Proving the ground-state spin of a seven-site cluster with 12 bonds as the repulsion varies

The seven sites have one orbital each, and the 12 bonds are 1–2–…–7, 1–6, 1–7, 2–5, 3–6, 4–7 and 5–7. The Hamiltonian is H = −t Σ hᵢⱼ + U Σ nᵢ↑nᵢ↓, where hᵢⱼ = Σσ (c†ᵢσ cⱼσ + h.c.) hops along a bond. Here t = −1, so energies are in units of |t|.

E(S) is the finite model's lowest energy with six electrons and total spin S. Which spin is lowest at each point of 6 ≤ U ≤ 24?

Lower bounds are rounded down, intervals where the spin is proved are rounded inwards, and those that contain a crossing outwards. Percentages come from the printed intervals.

The one-electron levels are −2.732, −1.737, −0.468, 0, 0.702, 0.732 and 3.503, so six free electrons close a shell below a gap of 0.468. Values on a grid prove nothing in between, but each E is a minimum of functions linear in U, and so is concave. It therefore lies above the chord through any two lower bounds, between their points, and below the straight line ⟨H(U)⟩ of any one trial state, whose slope is that state's number of doubly occupied sites. The lower bounds below come from verified Cholesky factorizations (the numbers of multiplets are 490 for S = 0 and 588 for S = 1; 1.6 s in all), and the lines from the lowest state at each point, rounded upwards.

U | E(0) ≥ | line above E(0) | E(1) ≥ | line above E(1) | other spins ≥
6 | −5.3683 | −7.3822 + 0.3357U | −5.2828 | −7.2562 + 0.329U | −4.4058
8 | −4.8185 | −6.6108 + 0.2241U | −4.7571 | −6.4208 + 0.208U | −4.1288
10 | −4.4433 | −6.0073 + 0.1565U | −4.4167 | −5.8029 + 0.1387U | −3.9535
11 | −4.2992 | −5.7568 + 0.1326U | −4.2901 | −5.5605 + 0.1155U | −3.8888
12 | −4.1767 | −5.5349 + 0.1132U | −4.1841 | −5.3529 + 0.0975U | −3.8346
13 | −4.0717 | −5.338 + 0.0975U | −4.0941 | −5.174 + 0.0831U | −3.7887
16 | −3.8332 | −4.8663 + 0.0646U | −3.8919 | −4.7646 + 0.0546U | −3.6859
24 | −3.4972 | −4.1397 + 0.0268U | −3.6044 | −4.1703 + 0.0236U | −3.5440

The lines above E(1) from U = 16 and 24 meet at U ≈ 19.171, at a height of −3.7179. The nearest rival chord, under E(0), is at −3.7000 there and clears both ends too, so S = 1 on that whole interval. Between U = 11 and 12, the chord under E(1) minus the line −5.7568 + 0.1326U above E(0) goes from 0.0081 to −0.0185, which gives S = 0 from 11 up to 11.30. Between U = 12 and 11, the chord under E(0) minus the line −5.3529 + 0.0975U above E(1) goes from 0.0062 to −0.0188, which gives S = 1 from 12 down to 11.76. The points were chosen one at a time, each near the middle of a long stretch that was still open. Using every interval's chords and the lines from its two ends, they decide this much:

point added | proved | share of the range left open
6 and 24 | S = 0 on (6, 6.35); S = 1 on (22.68, 24) | 91%
16 | S = 0 on (6, 6.43); S = 1 on (15.42, 24) | 50%
12 | S = 0 on (6, 6.55); S = 1 on (11.94, 12.53) and (14.16, 24) | 39%
8 | S = 0 on (6, 8.75); S = 1 on (11.91, 12.53) and (14.16, 24) | 27%
10 | S = 0 on (6, 10.63); S = 1 on (11.83, 12.53) and (14.16, 24) | 16%
13 | S = 0 on (6, 10.63); S = 1 on (11.83, 24) | 6.7%
11 | S = 0 on (6, 11.3); S = 1 on (11.76, 24) | 2.6%

The singlet and the triplet cross somewhere in 11.30 ≤ U ≤ 11.76. At U = 12 their lines' slopes are 0.1132 and 0.0975, so raising U favours the triplet.